Ground-state bootstrap of an anharmonic well in a magnetic field

A spinless particle of unit mass and charge moves in ℝ², with ħ = 1, in a uniform field B = 3 across the plane. H = ½(p − A)² + V, with A = ½B(−y, x) and
  V = 2(x² + y²) − (x² + y²)² − x²y² + 0.1(x² + y²)³ + 0.25x.
Bound the ground energy E₀ on both sides.

Bounds, including those on V and trial energies, are rounded outwards (lower ones down, upper ones up). Widths, growth factors and percentages come from the printed numbers, and keep two significant digits.

Expanded,
  H = 0.5p_x² + 0.5p_y² − 1.5xp_y + 1.5yp_x + 0.1x⁶ + 0.3x⁴y² + 0.3x²y⁴ + 0.1y⁶ − x⁴ − 3x²y² − y⁴ + 3.125x² + 3.125y² + 0.25x.
Means are averaged over the symmetry y → −y with complex conjugation. The equations of motion are
  i[H, x] = p_x + 1.5y
  i[H, y] = p_y − 1.5x
  i[H, p_x] = 1.5p_y − 0.6x⁵ − 1.2x³y² − 0.6xy⁴ + 4x³ + 6xy² − 6.25x − 0.25
  i[H, p_y] = −1.5p_x − 0.6x⁴y − 1.2x²y³ − 0.6y⁵ + 6x²y + 4y³ − 6.25y
and stationarity gives
  O = y: ⟨p_y⟩ − 1.5⟨x⟩ = 0
  O = p_x: 1.5⟨p_y⟩ − 0.6⟨x⁵⟩ − 1.2⟨x³y²⟩ − 0.6⟨xy⁴⟩ + 4⟨x³⟩ + 6⟨xy²⟩ − 6.25⟨x⟩ − 0.25 = 0
  O = xy: ⟨xp_y⟩ + ⟨yp_x⟩ − 1.5⟨x²⟩ + 1.5⟨y²⟩ = 0
  O = xp_x: ⟨p_x²⟩ + 1.5⟨xp_y⟩ + 1.5⟨yp_x⟩ − 0.6⟨x⁶⟩ − 1.2⟨x⁴y²⟩ − 0.6⟨x²y⁴⟩ + 4⟨x⁴⟩ + 6⟨x²y²⟩ − 6.25⟨x²⟩ − 0.25⟨x⟩ = 0
  O = yp_y: ⟨p_y²⟩ − 1.5⟨xp_y⟩ − 1.5⟨yp_x⟩ − 0.6⟨x⁴y²⟩ − 1.2⟨x²y⁴⟩ − 0.6⟨y⁶⟩ + 6⟨x²y²⟩ + 4⟨y⁴⟩ − 6.25⟨y²⟩ = 0
No operator lowers the ground energy, so ⟨O†[H, O]⟩ ≥ 0:
  O = x − iy: −⟨xp_y⟩ + ⟨yp_x⟩ + 1.5⟨x²⟩ + 1.5⟨y²⟩ + 1 ≥ 0
  O = p_x + ip_y: −1.5⟨p_x²⟩ − 1.5⟨p_y²⟩ + 0.6⟨x⁵p_y⟩ − 0.6⟨x⁴yp_x⟩ + 1.2⟨x³y²p_y⟩ − 1.2⟨x²y³p_x⟩ + 0.6⟨xy⁴p_y⟩ − 0.6⟨y⁵p_x⟩ − 4⟨x³p_y⟩ + 6⟨x²yp_x⟩ − 6⟨xy²p_y⟩ + 4⟨y³p_x⟩ + 6.25⟨xp_y⟩ − 6.25⟨yp_x⟩ + 0.25⟨p_y⟩ + 1.8⟨x⁴⟩ + 3.6⟨x²y²⟩ + 1.8⟨y⁴⟩ − 9⟨x²⟩ − 9⟨y²⟩ + 6.25 ≥ 0
  O = p_x − ip_y: 1.5⟨p_x²⟩ + 1.5⟨p_y²⟩ − 0.6⟨x⁵p_y⟩ + 0.6⟨x⁴yp_x⟩ − 1.2⟨x³y²p_y⟩ + 1.2⟨x²y³p_x⟩ − 0.6⟨xy⁴p_y⟩ + 0.6⟨y⁵p_x⟩ + 4⟨x³p_y⟩ − 6⟨x²yp_x⟩ + 6⟨xy²p_y⟩ − 4⟨y³p_x⟩ − 6.25⟨xp_y⟩ + 6.25⟨yp_x⟩ − 0.25⟨p_y⟩ + 1.8⟨x⁴⟩ + 3.6⟨x²y²⟩ + 1.8⟨y⁴⟩ − 9⟨x²⟩ − 9⟨y²⟩ + 6.25 ≥ 0
  O = p_x − ix: −⟨p_x²⟩ + 1.5⟨xp_y⟩ − 1.5⟨yp_x⟩ − 0.6⟨x⁶⟩ − 1.2⟨x⁴y²⟩ − 0.6⟨x²y⁴⟩ + 5.5⟨x⁴⟩ + 7.8⟨x²y²⟩ + 0.3⟨y⁴⟩ − 12.25⟨x²⟩ − 3⟨y²⟩ − 0.25⟨x⟩ + 3.625 ≥ 0
  O = p_y − iy: −⟨p_y²⟩ + 1.5⟨xp_y⟩ − 1.5⟨yp_x⟩ − 0.6⟨x⁴y²⟩ − 1.2⟨x²y⁴⟩ − 0.6⟨y⁶⟩ + 0.3⟨x⁴⟩ + 7.8⟨x²y²⟩ + 5.5⟨y⁴⟩ − 3⟨x²⟩ − 12.25⟨y²⟩ + 3.625 ≥ 0
Products of x and p are Weyl-ordered.

The lowest Landau level and V ≥ −13.613, which a sum of squares proves, give E₀ ≥ −12.113.

By themselves, squares O†O with O above weight 3 add nothing, since their leading terms can't cancel. They count in the rows that impose both ⟨O†O⟩ ≥ 0 and ⟨O†[H, O]⟩ ≥ 0. The weights are 1 for x and y and 3 for each momentum. The table has the least and greatest ⟨H⟩ that the constraints allow, for all O up to a weight, from exactly checked semidefinite duals. The width between them is relative to E₀ − min V ≈ 5.69.

constraints | free moments | lower | upper | width | seconds
squares only | 27 | −9.51 | none | — | 0.02
both, weight 3 | 27 | −9.51 | 1.99 | 2.0 | 0.05
both, weight 4 | 48 | −8.09 | 1.92 | 1.8 | 0.1
both, weight 5 | 76 | −7.949 | 1.57 | 1.7 | 0.6
both, weight 6 | 106 | −7.92214 | −1.46 | 1.1 | 2
both, weight 7 | 148 | −7.921674 | −6.93 | 0.17 | 10
both, weight 8 | 202 | −7.9216315 | −7.00 | 0.16 | 52

A trial state with 46 oscillator states a mode gives E₀ ≤ −7.9216223. With constraints left out at weight 6, each bound's distance from the opposite end of the best interval, [−7.9216315, −7.9216223], grows by the factor in brackets:

restriction | lower | upper
momenta appear in no product | −8.12 (×380) | 1.96 (×1.5)
no product of two momenta | −7.9250 (×6.5) | 0.60 (×1.3)
no O above weight 3 mixes variables | −8.021 (×190) | 1.77 (×1.5)
⟨O†[H, O]⟩ ≥ 0 only to weight 5, stationarity kept | −7.92240 (×1.5) | 1.03 (×1.4)
⟨O†O⟩ only to weight 5 | −7.934 (×24) | 1.08 (×1.4)

With ⟨H⟩ at most the trial state's energy, the constraints bound other means, beside uncertified values.

mean of | certified at weight 6 | an optimum with squares only
L = xp_y − yp_x | [10.1081, 10.1118] | 10.42
x² + y² | [6.9301, 6.9314] | 7.22
x | [−1.8436, −1.8391] | −0.35
x² − y² | [0.0725, 0.0764] | 0.020
(x² + y²)² | [49.958, 49.974] | 52.18

The trial states (x + iy)ᵐ exp(−(x² + y²)/4v) have energies
  m = 0: 0.25/v + 6.25v − 9v² + 4.8v³ ≤ 1.963 at v = 0.63
  m = 1: 0.5/v − 1.5 + 12.5v − 27v² + 19.2v³ ≤ 1.254 at v = 0.63
  m = 2: 0.75/v − 3 + 18.75v − 54v² + 48v³ ≤ 0.326 at v = 0.54
  m = 3: 1/v − 4.5 + 25v − 90v² + 96v³ ≤ −0.536 at v = 0.47
  m = 4: 1.25/v − 6 + 31.25v − 135v² + 168v³ ≤ −1.266 at v = 0.42
At B = 0, weight 6 and a trial state put the ground energy in [−8.14285, −8.14200], so the diamagnetic shift is in [0.220368, 0.221228]. Keeping the zero-field state adds B²⟨x² + y²⟩/8 ≈ 7.77, which is 3400% above the shift's upper bound. In other fields, at weight 6:

B | E₀ | ⟨xp_y − yp_x⟩
1.5 | [−8.1, −3.8] | [2.9, 5.1]
4.5 | [−7.7, 2.0] | [1, 16]
6 | [−8, 4] | [0.2, 21]